Consistent marginals for the spin-(1, ½) XXZ ladder with unequal legs, and with biquadratic exchange

Each cell n ∈ ℤ has spins aₙ and bₙ of lengths 1 and ½ (ħ = 1), and

H = Σₙ [aˣₙaˣₙ₊₁ + aʸₙaʸₙ₊₁ + 1.5 (aᶻₙaᶻₙ₊₁ + bˣₙbˣₙ₊₁ + bʸₙbʸₙ₊₁) + 2.25 bᶻₙbᶻₙ₊₁ + 0.5 (aˣₙbˣₙ + aʸₙbʸₙ) + 0.75 aᶻₙbᶻₙ − 0.25 (aₙ·aₙ₊₁)²].

Bound the ground-state energy per cell, e, by requiring a cluster's density matrix to look translation invariant.

Gaps and percentages come from the printed, rounded numbers, unless stated otherwise.

On the consecutive sites a₁, b₁, a₂, b₂, a₃ (written a₁…a₃), sharing each term equally among its copies gives

K = (1/2) (aˣ₁aˣ₂ + aʸ₁aʸ₂ + aˣ₂aˣ₃ + aʸ₂aʸ₃) + (3/4) (aᶻ₁aᶻ₂ + aᶻ₂aᶻ₃) + (3/2) (bˣ₁bˣ₂ + bʸ₁bʸ₂) + (9/4) bᶻ₁bᶻ₂ + (1/4) (aˣ₁bˣ₁ + aʸ₁bʸ₁ + aˣ₂bˣ₂ + aʸ₂bʸ₂) + (3/8) (aᶻ₁bᶻ₁ + aᶻ₂bᶻ₂) − (1/8) [(a₁·a₂)² + (a₂·a₃)²],

whose translates add up to H. The lowest sectors of K begin at −3.712 for total Sᶻ = 0 (26 states), −3.91522 for ±1 (22) and −2.143 for ±2 (13). So e ≥ −3.9153 (bounds are verified and rounded outwards). Averaged over translations, the true state has the same reduced density matrix (marginal) on a₁b₁a₂ and a₂b₂a₃, and minimizing ⟨K⟩ under that condition raises the bound to −3.8689. To see what matters, each row below requires one more operator to have the same mean on all its copies in the cluster. Each was picked for its gain and simplicity, from up to 13 tried at that step.

operator | copies' means in the previous optimal density matrix | e ≥ | part of the full gain so far | lost if only this row is dropped (from unrounded values)
(aᶻₙ)² | 0.88, 0.80, 0.88 | −3.8750 | 87% | 77%
bˣₙaˣₙ₊₁ + bʸₙaʸₙ₊₁ | 0.080, 0.060 | −3.8726 | 92% | 5%
aˣₙbˣₙ + aʸₙbʸₙ | −0.110, −0.084 | −3.8709 | 96% | 3%
aᶻₙbᶻₙ | −0.152, −0.142 | −3.8697 | 98% | 3%

The multipliers of these conditions add terms that cancel between translates. Rounded, they give the certificate

K′ = 0.5 (aˣ₁aˣ₂ + aʸ₁aʸ₂) + 0.5 (aˣ₂aˣ₃ + aʸ₂aʸ₃) + 0.75 aᶻ₁aᶻ₂ + 0.75 aᶻ₂aᶻ₃ + 1.5 (bˣ₁bˣ₂ + bʸ₁bʸ₂) + 2.25 bᶻ₁bᶻ₂ + 0.15 (aˣ₁bˣ₁ + aʸ₁bʸ₁) + 0.35 (aˣ₂bˣ₂ + aʸ₂bʸ₂) + 0.15 aᶻ₁bᶻ₁ + 0.6 aᶻ₂bᶻ₂ − 0.125 (a₁·a₂)² − 0.125 (a₂·a₃)² + 0.3 (aᶻ₁)² − 0.55 (aᶻ₂)² + 0.25 (aᶻ₃)² + 0.2 (bˣ₁aˣ₂ + bʸ₁aʸ₂) − 0.2 (bˣ₂aˣ₃ + bʸ₂aʸ₃).

The lowest sectors of K′ begin at −3.869 for total Sᶻ = 0, −3.8700 for ±1 and −2.153 for ±2. So e ≥ −3.8700. The last row's −3.8697 uses the multipliers before rounding, and the full −3.8689 uses all the conditions, in separate certificates.

Matrix-product states of bond dimension χ give e ≤ −3.218 (χ = 2), −3.364 (χ = 4), −3.396 (χ = 8) and −3.399 (χ = 16 to 32). The best product state found has −2.938, so the correlation energy is about 0.461. The table's three lower bounds impose no condition, equal means for the terms of H, and equal marginals. The gap from the third to −3.399 is given relative to the correlation energy.

best cluster tried of each length | states | no condition | terms of H | marginals | gap | time
a₁…b₂ | 36 | −4.716 | −4.716 | −4.716 | 286% | 0.04 s
a₁…a₃ | 108 | −3.9153 | −3.910 | −3.8689 | 102% | 0.07 s
b₁…a₄ | 216 | −3.634 | −3.629 | −3.515 | 25% | 0.1 s
a₁…a₄ | 648 | −3.634 | −3.514 | −3.505 | 23% | 1 s

Hence −3.505 ≤ e ≤ −3.399. The lower bound comes from the marginals on a₁…a₄, by a separate certificate that is not printed. On a₁…a₄, operators outside H close 8% of the gap left at −3.514.

uncertified mean (a selection) | optimum on 5 spins | on 7 | trial state
aˣₙaˣₙ₊₁ + aʸₙaʸₙ₊₁ | −0.753 | −0.690 | −0.480
aᶻₙaᶻₙ₊₁ | −0.693 | −0.717 | −0.824
bˣₙbˣₙ₊₁ + bʸₙbʸₙ₊₁ | −0.465 | −0.251 | −0.182
bᶻₙbᶻₙ₊₁ | −0.245 | −0.195 | −0.211
aˣₙbˣₙ + aʸₙbʸₙ | −0.089 | −0.136 | −0.102
aᶻₙbᶻₙ | −0.143 | −0.264 | −0.372
(aₙ·aₙ₊₁)² | 2.696 | 2.627 | 2.427
(aᶻₙ)² | 0.805 | 0.819 | 0.893

The optimum has entropy 1.47 bits on a₁…a₃ but 2.66 on a₁b₁a₂, a drop that no translation-invariant state can have. On a₁…a₄ the drop is 1.4 bits.

With coefficient g on O = (aₙ·aₙ₊₁)², equal marginals within b₁…a₄ and freshly optimized trial states with χ ≤ 16 give:

g | e ≥ | e ≤ | product state | gap | ⟨O⟩ at the optimum | in the trial state
−0.125 | −3.191 | −3.099 | −2.688 | 22% | 2.555 | 2.382
−0.25 | −3.515 | −3.399 | −2.938 | 25% | 2.624 | 2.426
−0.375 | −3.847 | −3.705 | −3.188 | 27% | 2.682 | 2.466
−0.5 | −4.185 | −4.016 | −3.438 | 29% | 2.730 | 2.500
−0.75 | −4.877 | −4.648 | −3.937 | 32% | 2.802 | 2.555